Free fermions in disguise: an open chain of six spins with multi-spin terms

Each site has a spin ½ with Pauli matrices X, Y, Z, and a string is a product of these. Enclose the lowest eigenvalue E₀ of
  (a) H = −X₁ − 2Z₁X₂ − 2Z₁Z₂X₃ − 2Z₂Z₃X₄ − 2Z₃Z₄X₅ − 2Z₄Z₅X₆
  (b) H = −X₁ − 2Z₁X₂ − 2Z₁Z₂X₃ − 2Z₂Z₃X₄ − Z₃Z₄X₅ − Z₄Z₅X₆
  (c) H = −2X₁ − 2Z₁X₂ − 2Z₁Z₂X₃ − 3Z₂Z₃X₄ − 2Z₃Z₄X₅ − 2Z₄Z₅X₆

Bounds, including intermediate ones, are rounded outwards (lower ones down, upper ones up). Percentages come from the rounded numbers as printed.

(a) A sum Σ aP of mutually anticommuting strings squares to Σ a², so it is at least −√(Σ a²). Splitting the terms into such groups,
  −X₁ − 2Z₁X₂ − 2Z₁Z₂X₃ ≥ −√(1 + 4 + 4) = −3
  −2Z₂Z₃X₄ − 2Z₃Z₄X₅ − 2Z₄Z₅X₆ ≥ −√(4 + 4 + 4) = −2√3
and E₀ ≥ −3 − 2√3 ≥ −6.4642.

Among earlier terms, the j-th anticommutes with just those from number k on, where k = 1, 1, 2, 3, 4 for j = 2 to 6. As k never falls, the anticommutation graph is a unit interval graph, with no claw and no chordless cycle beyond triangles. By the theorem of Fendley and of Elman, Chapman and Flammia, the levels are then all the sums Σ ±ε, where the 1/ε² are the roots of Q(u), the sum over commuting subsets of terms of Π(−u·coefficient²). Let Qⱼ be Q for the first j terms. A subset either omits the j-th term or omits its neighbours. From Q₀ = 1,
  Q₁ = Q₀ − uQ₀ = 1 − u
  Q₂ = Q₁ − 4uQ₀ = 1 − 5u
  Q₃ = Q₂ − 4uQ₀ = 1 − 9u
  Q₄ = Q₃ − 4uQ₁ = 1 − 13u + 4u²
  Q₅ = Q₄ − 4uQ₂ = 1 − 17u + 24u²
  Q₆ = Q₅ − 4uQ₃ = 1 − 21u + 60u²
So x = ε² is a root of x² − 21x + 60:
  ε² = 21/2 − √201/2, so 1.846 < ε < 1.847
  ε² = 21/2 + √201/2, so 4.193 < ε < 4.194

Hence E₀ ≥ −1.847 − 4.194 = −6.041 and E₀ ≤ −6.039, with a gap of at least 3.692 to the next distinct level. Numerically (uncertified) E₀ ≈ −6.0409, so the first bound was 7.0% too low.

(b) Grouping the terms,
  −X₁ − 2Z₁X₂ − 2Z₁Z₂X₃ ≥ −√(1 + 4 + 4) = −3
  −2Z₂Z₃X₄ − Z₃Z₄X₅ − Z₄Z₅X₆ ≥ −√(4 + 1 + 1) = −√6
and E₀ ≥ −3 − √6 ≥ −5.4495.

From Q₀ = 1,
  Q₁ = Q₀ − uQ₀ = 1 − u
  Q₂ = Q₁ − 4uQ₀ = 1 − 5u
  Q₃ = Q₂ − 4uQ₀ = 1 − 9u
  Q₄ = Q₃ − 4uQ₁ = 1 − 13u + 4u²
  Q₅ = Q₄ − uQ₂ = 1 − 14u + 9u²
  Q₆ = Q₅ − uQ₃ = 1 − 15u + 18u²
So x = ε² is a root of x² − 15x + 18:
  ε² = 15/2 − 3√17/2, so 1.146 < ε < 1.147
  ε² = 15/2 + 3√17/2, so 3.699 < ε < 3.7

Hence E₀ ≥ −1.147 − 3.7 = −4.847 and E₀ ≤ −4.845, with a gap of at least 2.292 to the next distinct level. Numerically E₀ ≈ −4.8462, so the first bound was 12% too low.

(c) Grouping the terms,
  −2X₁ − 2Z₁X₂ − 2Z₁Z₂X₃ ≥ −√(4 + 4 + 4) = −2√3
  −3Z₂Z₃X₄ − 2Z₃Z₄X₅ − 2Z₄Z₅X₆ ≥ −√(9 + 4 + 4) = −√17
and E₀ ≥ −2√3 − √17 ≥ −7.5873.

From Q₀ = 1,
  Q₁ = Q₀ − 4uQ₀ = 1 − 4u
  Q₂ = Q₁ − 4uQ₀ = 1 − 8u
  Q₃ = Q₂ − 4uQ₀ = 1 − 12u
  Q₄ = Q₃ − 9uQ₁ = 1 − 21u + 36u²
  Q₅ = Q₄ − 4uQ₂ = 1 − 25u + 68u²
  Q₆ = Q₅ − 4uQ₃ = 1 − 29u + 116u²
So x = ε² is a root of x² − 29x + 116:
  ε² = 29/2 − √377/2, so 2.189 < ε < 2.19
  ε² = 29/2 + √377/2, so 4.92 < ε < 4.921

Hence E₀ ≥ −2.19 − 4.921 = −7.111 and E₀ ≤ −7.109, with a gap of at least 4.378 to the next distinct level. Numerically E₀ ≈ −7.1092, so the first bound was 6.7% too low.